A spin glass with local fields on the square lattice, repeating every 36 sites

The infinite square lattice consists of the integer points (x, y), with metric R² = x² + y². Spins σ = ±1 have H = −Σ J σσ′ − Σ η σ, with bonds on the pairs at R² = 1. The couplings have periods (6,0) and (0,6). Counting x from 0 along each row, the rows y = 0 to 5 of a cell are abcdef, ghijkl, mnopqr, stuvwx, yzABCD, FGKLMN. Two letters name a bond, which may cross into the next cell. Unless listed, J = 1 and η = 0.

Sample 1: J = −1 on ab, bc, cK, fl, gh, io, jp, kq, nt, wx, AB, BC, MN; η = −1 on g, z; η = 1 on c, m, t; η = −2 on A; η = 2 on b, D.
Sample 2: J = −1 on ag, de, ef, kl, ms, rx, vB, wC, CD, FG, FN; η = −1 on c, k, u, w, A, C; η = 1 on o; η = −2 on i, p, v, G; η = 2 on f, z.
Sample 3: J = −1 on ag, bG, ek, hi, jp, mn, pq, wC, zG, GK, LM; η = −1 on G; η = 1 on e, g, j, r; η = −2 on d, f, n, K; η = 2 on i, k, l, y, A, F.
Sample 4: J = −1 on ci, hn, kq, ou, tz, yF, AB, LM; η = −1 on q, t; η = 1 on g, l, u, x, B; η = −2 on e; η = 2 on s, D, F.

Bound each sample's ground-state energy per cell, E₀, over all configurations of the infinite lattice.

Per cell, E = −S + 2W, where S is the sum of the strengths |J| and |η|, and W is that sum over the broken (positive) terms. A loop with a negative product of J, or a path [a…b] with a negative product of J and its two end fields, must break one of these terms. If such loops and paths are weighted so that those through each term add to at most its strength, their total weight is at most W. Those tried here repeat no letter, paths have at most 6 terms, and loops must close in the infinite lattice.

Sample 1 has S = 83. Its shortest candidates have 3 terms ([bc], [gm], [tz]), and the best weights give W ≥ 3. Breaking bc, gm, tz in every cell would pay for these, but gives abGF no break. Allowing up to 4, 5, 6 terms (26, 44, 123 candidates) gives 14, 14, 15.
The certificate puts weight 1 on [bc], [gm], aflg, cdLK, efNM, hion, klrq, mnts, uvBA, wxDC, BCML, [AzyD]; 1/2 on [tz], abGF, [bGKA], [baFND], [tzGKA], [zGFND]. So E₀ ≥ −83 + 2·15 = −53.
Setting σ = +1 only on b, c, d, e, f, h, i, j, k, B, L, M breaks af, bc, bG, fN, hn, kl, nt, vB, wx, CM, KL, m, t, D (a single letter is a field), so W = 15 and E₀ = −53. The shortest loops and paths proved 20% of W. A ground state can break terms with spare strength only at zero density, and here these are bh, ci, de, dj, ek, gh, ij, jk, jp, mr, op, ou, pq, pv, qw, rx, sx, sy, tu, vw, yF.

Sample 2 has S = 91. Its shortest candidates have 3 terms ([io], [op], [ou], [wC], [zA], [zG]), and the best weights give W ≥ 4. Breaking wC, zA, zG, o in every cell would pay for these, but gives abhg no break. Allowing up to 4, 5, 6 terms (29, 69, 193 candidates) gives 12, 12, 14.
The certificate puts weight 1 on [io], [zA], abGF, dekj, efNM, mnts, qrxw, [utz], aflrmg, sxDNFy, uvwCBA, [ihglk], [vBLKG], [CDyzG]. So E₀ ≥ −91 + 2·14 = −63.
Setting σ = +1 only on a, f, l, m, r, F breaks ab, de, fN, gl, gm, mn, qr, vB, wC, yF, CD, o, z, so W = 14 and E₀ = −63. The shortest loops and paths proved 29% of W. Strength is spare on bc, bh, cd, ci, cK, dL, hn, ij, jp, kq, no, op, ou, pq, pv, AK, CM, LM, c, f, p, v, w.

Sample 3 has S = 97. Its shortest candidates have 3 terms ([AK], [FG], [GK], [de], [dj], [ef], [ek], [fl]), and the best weights give W ≥ 5. Breaking dj, fl, AK, e, G in every cell would pay for these, but gives abhg no break. Allowing up to 4, 5, 6 terms (40, 94, 255 candidates) gives 15, 16, 17.
The certificate puts weight 1 on [dj], [ek], [fl], [AK], [GK], bcih, ijpo, mnts, pqwv, wxDC, yzGF, BCML, [ghn], [fNDy], [lgaF], [nouA], [deMNF]. So E₀ ≥ −97 + 2·17 = −63.
Setting σ = +1 only on g, i, j, k, l, m, q, r, s, x, y, C, D, F, G, M, N breaks aF, ci, dj, eM, fl, fN, gh, io, qw, st, wx, yz, BC, e, A, G, so W = 17 and E₀ = −63. The shortest loops and paths proved 29% of W.

Sample 4 has S = 87. Its shortest candidates have 3 terms ([st], [tu]), and the best weights give W ≥ 1. Breaking t in every cell would pay for these, but gives bcih no break. Allowing up to 4, 5 terms (28, 62 candidates) gives 11, 12.
The certificate puts weight 1 on [st], cdji, deML, ghnm, jkqp, opvu, tuAz, yzGF, ABLK, [ekl], [qrx], [efag]. So E₀ ≥ −87 + 2·12 = −63.
Setting σ = +1 on the whole cell breaks ci, hn, kq, ou, tz, yF, AB, LM, e, q, t, so W = 12 and E₀ = −63. The shortest loops and paths proved 8.3% of W.

All this took 0.5 s, with the cell's loops and paths already listed.